A particle in a wavy disc with the harmonics 4 and 5

A hard wall follows (0.6ρ cos t, ρ sin t), with ρ = 1 + 0.1 cos 4t + 0.05 cos 5t. Bound the lowest eigenvalue λ of the continuum −∇² inside.

Bounds, including those on the sums u and v, are rounded outwards (lower ones down, upper ones up). Percentages come from the printed bounds.

The area is 0.60375π, so Faber–Krahn gives λ ≥ 9.578. In polar coordinates, these two sums solve −∇²ψ = k²ψ exactly, for k = 3.24 and 3.41:

u = J₀(3.24r) + 0.03 J₁(3.24r) cos θ − 0.45 J₂(3.24r) cos 2θ + 0.31 J₃(3.24r) cos 3θ + 1.4 J₄(3.24r) cos 4θ + 2.6 J₅(3.24r) cos 5θ
v = J₀(3.41r) − 0.04 J₁(3.41r) cos θ − 0.36 J₂(3.41r) cos 2θ + 0.32 J₃(3.41r) cos 3θ + 0.91 J₄(3.41r) cos 4θ + 1.6 J₅(3.41r) cos 5θ

Along the part of the wall that symmetry doesn't repeat, with each term rounded to four decimals and left out if that gives zero:

t | r, θ | u on the wall | v on the wall
0° | 0.690, 0.0° | 0.0907 + 0.0165 − 0.1809 + 0.0522 + 0.0705 + 0.0306 = 0.0796 | 0.0272 − 0.0212 − 0.1523 + 0.0606 + 0.0547 + 0.0238 = −0.0072
15° | 0.675, 24.1° | 0.1182 + 0.0153 − 0.1178 + 0.0152 − 0.0071 − 0.0139 = 0.0099 | 0.0552 − 0.0197 − 0.0995 + 0.0176 − 0.0055 − 0.0108 = −0.0627
30° | 0.654, 43.9° | 0.1562 + 0.0122 − 0.0066 − 0.0306 − 0.0582 − 0.0184 = 0.0546 | 0.0940 − 0.0159 − 0.0055 − 0.0356 − 0.0453 − 0.0144 = −0.0227
45° | 0.713, 59.0° | 0.0501 + 0.0083 + 0.0880 − 0.0563 − 0.0440 + 0.0151 = 0.0612 | −0.0137 − 0.0106 + 0.0739 − 0.0652 − 0.0341 + 0.0117 = −0.0380
60° | 0.894, 70.9° | −0.2225 + 0.0037 + 0.1708 − 0.0757 + 0.0389 + 0.0958 = 0.0110 | −0.2756 − 0.0042 + 0.1376 − 0.0855 + 0.0296 + 0.0732 = −0.1249
75° | 1.074, 80.9° | −0.3775 + 0.0007 + 0.1970 − 0.0548 + 0.2267 + 0.1465 = 0.1386 | −0.3970 − 0.0004 + 0.1486 − 0.0597 + 0.1680 + 0.1097 = −0.0308
90° | 1.100, 90.0° | −0.3881 + 0.2025 + 0.2999 = 0.1143 | −0.4014 + 0.1508 + 0.2213 = −0.0293
105° | 0.980, 99.1° | −0.3136 − 0.0013 + 0.2070 + 0.0484 + 0.1757 − 0.1013 = 0.0149 | −0.3532 + 0.0013 + 0.1623 + 0.0538 + 0.1320 − 0.0767 = −0.0805
120° | 0.848, 109.1° | −0.1628 − 0.0042 + 0.1675 + 0.0686 + 0.0330 − 0.0764 = 0.0257 | −0.2209 + 0.0050 + 0.1366 + 0.0780 + 0.0252 − 0.0586 = −0.0347
135° | 0.771, 121.0° | −0.0479 − 0.0077 + 0.0944 + 0.0670 − 0.0575 − 0.0215 = 0.0268 | −0.1109 + 0.0095 + 0.0783 + 0.0770 − 0.0442 − 0.0166 = −0.0069
150° | 0.716, 136.1° | 0.0444 − 0.0116 − 0.0072 + 0.0379 − 0.0800 + 0.0280 = 0.0115 | −0.0194 + 0.0147 − 0.0061 + 0.0438 − 0.0619 + 0.0217 = −0.0072
165° | 0.658, 155.9° | 0.1481 − 0.0155 − 0.1146 − 0.0143 − 0.0065 + 0.0124 = 0.0096 | 0.0857 + 0.0201 − 0.0970 − 0.0166 − 0.0051 + 0.0097 = −0.0032
180° | 0.630, 180.0° | 0.2002 − 0.0172 − 0.1629 − 0.0420 + 0.0512 − 0.0201 = 0.0092 | 0.1393 + 0.0225 − 0.1385 − 0.0491 + 0.0399 − 0.0157 = −0.0016

A fine grid with a bound on the second derivative proves u ≥ 0.0051 and v ≤ −0.0014 on the whole wall. As v(0) = 1, a nodal domain of v lies inside, so λ ≤ 3.41² = 11.6281. If u were negative somewhere inside, that nodal domain would have the level 3.24², and so by Faber–Krahn an area of at least 0.5509π. For r ≤ 0.25, |Jₘ(x)| ≤ (x/2)ᵐ/m! gives u ≥ J₀(0.81) − 0.055 > 0. The remaining area 0.54125π is too small. So u is positive, and by Barta λ ≥ 3.24² = 10.4976. Linear programs for the coefficients, which must leave a margin for the gaps in the grid, give:

highest order | lower | upper | gap/upper | time
0 | 4.6 | 14.6 | 68% | 0.2 s
1 | 4.7 | 14.0 | 66% | 0.4 s
2 | 8.7 | 12.7 | 31% | 0.4 s
4 | 10.0 | 11.8 | 15% | 0.5 s
7 | 10.64 | 11.49 | 7.4% | 0.6 s
11 | 10.87 | 11.23 | 3.2% | 1.0 s
17 | 10.95 | 11.15 | 1.8% | 1.3 s

The best lower bound, 10.95, beats Faber–Krahn by 14%.